Josephson array at offset charge 1/5 on the square bilayer: moment bootstrap

On the infinite square bilayer (one layer directly above the other), each site has a phase θ and an integer charge n = −i∂/∂θ. A site has 4 in-plane bonds and 1 interlayer bond. With ν = n − 1/5 and θ_ij = θ_i − θ_j,
H = ½ Σ ν_i² − (1/3) Σ_in-plane cos θ_ij − (1/6) Σ_interlayer cos θ_ij.
Bound the ground-state energy per site, e.

Bounds and proved ranges are rounded outwards (lower ends down, upper ends up). Gaps come from the rounded bounds.

A first lower bound is an uncertainty relation. Let C + iS = (1/3) Σ_in-plane exp i(θ − θ_j) + (1/6) exp i(θ − θ_interlayer) around a site, so that C² + S² ≤ 9/4. For A = ν − i(1/2)S, A†A ≥ 0 reads ν² ≥ ½C − ¼S². A site's energy is at least ½ν² − ½C ≥ (1/8)C² − ¼C − 9/32, so e ≥ −13/32. Using instead ν² ≥ 0.04 and C ≤ 3/2 gives −0.73.

Trial states give the upper bounds −0.2051 from a mean-field product with ⟨n⟩ = 0.19 and |⟨exp iθ⟩| = 0.76; −0.2119 from a product of clusters of 4 sites.

The bootstrap works with the moments of a large periodic lattice's ground state, which stays a ground state when averaged over the space group, complex conjugation and the global phase. Let 1 be a neighbour of site 0 across an in-plane bond and 2 be a neighbour across an interlayer bond, with a prime for another such neighbour, and average over the choices. Products are Weyl-ordered. Then
e = ½⟨ν²⟩ − (2/3)⟨cos(θ₀ − θ₁)⟩ − (1/12)⟨cos(θ₀ − θ₂)⟩.
Minimizing this under constraints that the ground state obeys gives a lower bound. For any operators O, the matrix ⟨O†O′⟩ is positive (positivity), and ⟨[H, O]⟩ = 0 (stationarity). As no O can lower the energy, the matrix G(O, O′) = ½⟨O†[H, O′] + O′†[H, O]⟩ is positive too (stability). For example,
⟨[H, ν₀ exp i(θ₀ − θ₁)]⟩ = −1/6 − ½⟨cos(θ₁ − θ₁′)⟩ − (1/12)⟨cos(θ₁ − θ₂)⟩ − ⟨ν₀ν₁ cos(θ₀ − θ₁)⟩ + ⟨ν₀² cos(θ₀ − θ₁)⟩ + (1/6)⟨cos(2θ₀ − 2θ₁)⟩ + ½⟨cos(2θ₀ − θ₁ − θ₁′)⟩ + (1/12)⟨cos(2θ₀ − θ₁ − θ₂)⟩ = 0
⟨[H, ν₀ exp i(θ₀ − θ₂)]⟩ = −1/12 − (2/3)⟨cos(θ₁ − θ₂)⟩ − ⟨ν₀ν₂ cos(θ₀ − θ₂)⟩ + ⟨ν₀² cos(θ₀ − θ₂)⟩ + (1/12)⟨cos(2θ₀ − 2θ₂)⟩ + (2/3)⟨cos(2θ₀ − θ₁ − θ₂)⟩ = 0
G(exp(iθ), exp(iθ)) = 1/2 + ⟨ν⟩
G(exp(−iθ), exp(−iθ)) = 1/2 − ⟨ν⟩
G(exp i(θ₀ − θ₁), exp i(θ₀ − θ₁)) = 1

The first rung is positivity for the operators 1, ν₀, and ν_j and exp ±iθ_0j for the 5 neighbours j of site 0. Later rungs add stationarity and stability, which grow with the moments in use, and these groups of operators (not counting any that the first rung has):
phases (18 operators): exp iθ within two steps
far (52 operators): ν and exp iθ_ij on bonds with an end within one step
two-step (44 operators): exp iθ_ik for two-step paths ijk that contain site 0
doubles (70 operators): exp 2iθ_ij on bonds at site 0, and exp ±i(θ_ji + θ_jk) for paths ijk that contain site 0
kicks (64 operators): exp iθ_i times 1, ν_i, ν_j or exp iθ_ij, and adjoints, on the same bonds
currents (20 operators): ν_i exp ±iθ_ij there
integers: ⟨O†N(N − 1)O′⟩ is positive for phase factors O, as N = n₀ or n₀ + n_j is a whole number
Each dual certificate is checked in interval arithmetic. Its residual is controlled by a priori bounds from ⟨ν²⟩ ≤ 1.6, which holds because e is at most the energy of n = 0.

Each row keeps the earlier constraints. Where there was a choice, the first column shows the gap that each candidate would leave, and the best was taken. Gaps to −0.2119 are relative to the best trial state's gain over the state n = 0, which is 0.02 + 0.2119 = 0.2319.
gap if added | added | moments | largest matrix | e ≥ | gap | seconds (other candidates excluded)
– | first rung | 23 | 17 | −0.3360 | 54% | 0.02
phases 54%, far 48%, two-step 39%, doubles 32%, kicks 26%, currents 26%, integers 54%, stationarity 54%, stability 54% | kicks | 85 | 32 | −0.2727 | 26% | 0.04
phases 26%, far 25%, two-step 25%, doubles 26%, currents 26%, integers 26%, stationarity 26%, stability 26% | far | 159 | 69 | −0.2697 | 25% | 0.1
phases 25%, two-step 24%, doubles 24%, currents 20%, integers 25%, stationarity 23%, stability 25% | currents | 232 | 89 | −0.2584 | 20% | 0.2
phases 20%, two-step 18%, doubles 17%, integers 20%, stationarity 17%, stability 20% | doubles | 654 | 159 | −0.2510 | 17% | 1
phases 17%, two-step 15%, integers 17%, stationarity 16%, stability 17% | two-step | 946 | 203 | −0.2462 | 15% | 4
phases 15%, integers 15%, stationarity 15%, stability 15% | stationarity | 946 | 203 | −0.2457 | 15% | 3
phases 15%, integers 15%, stability 15% | phases | 946 | 203 | −0.2457 | 15% | 5
integers 15%, stability 15% | integers | 1264 | 203 | −0.2457 | 15% | 4
– | stability | 1383 | 203 | −0.2457 | 15% | 5
The last rung has 65 stationarity equations. Its gap is 19% without currents, 17% without far, 16% without two-step, 16% without doubles and still 15% without any one of stationarity, integers, phases, stability or kicks.

Some optimal moments of the first and last rungs follow. They are uncertified, and quantities at an optimum use their unrounded values. Extremizing a moment on the last rung, with the energy held below the best trial state's, proves a range for it. A dash marks a first-rung moment that isn't in e, or a range that wasn't calculated.
moment | first rung | last rung | proved range
⟨ν⟩ | – | −0.002 | −0.15 to 0.17
⟨ν²⟩ | 0.28 | 0.41 | 0.32 to 0.56
⟨cos(θ₀ − θ₁)⟩ | 0.64 | 0.60 | 0.50 to 0.66
⟨cos(θ₀ − θ₂)⟩ | 0.625 | 0.582 | –
⟨ν₀ν₁⟩ | – | −0.066 | –
⟨cos(2θ₀ − 2θ₁)⟩ | – | 0.132 | –
The mean charge ⟨n⟩ = ⟨ν⟩ + 1/5 is strictly between 0 and 1, which excludes a Mott insulator of integer filling. In all, −0.2457 ≤ e ≤ −0.2119. Fitted to the last rung's moments, the operator A ≈ ν₀ + 0.0019 − 0.3i Σ_in-plane sin θ_0j − 0.21i Σ_interlayer sin θ_0j + 0.035i Σ_in-plane sin 2θ_0j + 0.025i Σ_interlayer sin 2θ_0j has ⟨A†A⟩ = 0.0089 before rounding, against 0.41 for its first term alone, so its square is a nearly tight constraint.

With kicks, far, currents, doubles and two-step added, at other Josephson couplings:
factor | e ≥ | trial state's e | ⟨ν⟩
1/4 | −0.010 | 0.013 | −0.21 to 0.21
1/2 | −0.057 | −0.022 | −0.26 to 0.26
2 | −0.746 | −0.710 | −0.27 to 0.27
4 | −1.898 | −1.847 | −0.32 to 0.32